A spin-6 Bose gas with collision energies 4, 5, 0, 7, 0, 5, 1: bounds for all particle numbers

N bosons of spin f = 6 share one spatial mode, so each has 13 states. With n_F the number of pairs of total spin F = 0, 2, 4, 6, 8, 10, 12,
H = 4 n₀ + 5 n₂ + 7 n₆ + 5 n₁₀ + n₁₂.
Bound the ground-state energy E_N for every N, and the energy per pair e = lim 2E_N/N².

After allowing for any numerical error, bounds are rounded outwards (lower ones down, upper ones up), and the certificate's constant and x_F terms down. Gaps and percentages come from the printed numbers.

The energy per pair is linear in the fractions x_F of pairs with each F, and any condensate bounds it from above. In one Zeeman state the x_F are squared Clebsch–Gordan coefficients, and the energies are about 1 for |6⟩, 2.913 for |5⟩, 1.669 for |4⟩, 3.179 for |3⟩, 2.215 for |2⟩, 2.719 for |1⟩ and 2.723 for |0⟩. The lowest has x = (0, 0, 0, 0, 0, 0, 1). Among all superpositions of two Zeeman states, the following have the two lowest interior minima. The state √p |4⟩ + √(1 − p) |−4⟩ has at most (5104/3059) p² + (5104/3059) (1 − p)² + 2.8299 p(1 − p), which is at most 1.542 at p = 1/2. The state √p |5⟩ + √(1 − p) |3⟩ has at most (67/23) p² + 3.1795 (1 − p)² + (3250/3059) p(1 − p), which is at most 1.786 at p = 0.526. A search over all 13 amplitudes finds nothing below the best of these, so e ≤ 1.000, with x ≈ (0, 0, 0, 0, 0, 0, 1.000).

For k = 1, …, 12, the rank-k multipole's square, N + 2 Σ R_k(F) n_F with the 6j symbol R_k(F) = 13{6 6 F; 6 6 k}, isn't negative. So G_k = Σ R_k(F) x_F ≥ −1/(N − 1), which tends to 0. Minimizing over the x_F under such conditions bounds e from below. Start from e ≥ 0 at x₄ = 1, and each time impose the violated one that gains most. Only the closest runners-up are named, and bounds come from the unrounded minima.
1. G₆ = (14212 x₀ − 1938 x₂ − 3800 x₄ + 5253 x₆ − 4710 x₈ + 5797 x₁₀ + 484 x₁₂)/14212 is −0.267 there. Imposing G₆ ≥ 0 gives e ≥ 0.843, at x₀ = 50/237 and x₄ = 187/237. In its place, G₁ (which was −0.76) would give 0.142, G₄ (which was −0.37) would give no gain and G₇ (which was −0.065) would give no gain.
2. G₉ = (−9044 x₀ + 4522 x₂ − 3192 x₄ + 1505 x₆ + 2762 x₈ + 349 x₁₀ + 4 x₁₂)/9044 is −0.489 there. Imposing G₉ ≥ 0 gives e ≥ 0.898, at x₄ ≈ 0.048, x₈ ≈ 0.054 and x₁₂ ≈ 0.898. In its place, G₇ (which was −0.26) would give 0.886, G₁ (which was −0.81) would give 0.867 and G₄ (which was −0.079) would give 0.859.
All 12 now hold. As Σ x_F = 1,
4 x₀ + 5 x₂ + 7 x₆ + 5 x₁₀ + x₁₂ ≥ 0.8983 + 2.98 G₆ + 0.29 G₉ + 0.4117 x₀ + 4.363 x₂ + 4.9519 x₆ + 2.8749 x₁₀,
so for every N, 0.8983 N(N − 1) − 3.27 N ≤ 2E_N ≤ N(N − 1). This certificate is rounded.

Unrounded, the best condensate has, for k ≤ 8, G₁ ≈ 0.86, G₂ ≈ 0.63, G₃ ≈ 0.39, G₄ ≈ 0.21, G₅ ≈ 0.092, G₆ ≈ 0.034, G₇ ≈ 0.010, G₈ ≈ 0.0024. Its excess of 0.1017 over 0.8983 comes from the certificate's terms (multiplier times value in the unrounded state), led by 2.98·0.0341 for G₆ (100%).

Any q of the bosons have at least the q-particle ground energy, so that energy per pair also bounds e. It can be taken for the plain H, or after subtracting the best multiples of the G_k.
q | levels | e ≥, plain | e ≥, with G_k | gap | time
2 | 7 | 0.000 | 0.898 | 5.8% | 1 ms
3 | 25 | 0.659 | 0.944 | 3.2% | 70 ms
4 | 86 | 0.953 | 0.990 | 0.57% | 0.1 s
6 | 676 | 0.999 | 0.999 | 0.057% | 0.4 s
Gaps are shares of 250/91 − 1.000, the gain over the mean pair energy. So 0.999 ≤ e ≤ 1.000, with the lower bound from the row q = 6, whose own certificate isn't printed.

At finite N, the bounds on E_N are:
N | ≥ (same certificate) | ≥ (linear program at this N) | ≤ (diagonalization) | ≤ (condensate)
4 | −1.2 | 0.0 | 5.8 | 6.0
5 | 0.8 | 1.4 | 10.0 | 10.0
6 | 3.6 | 4.0 | 15.0 | 15.0
8 | 12.0 | 12.0 | 28.0 | 28.0
9 | 17.6 | 17.6 | 36.0 | 36.0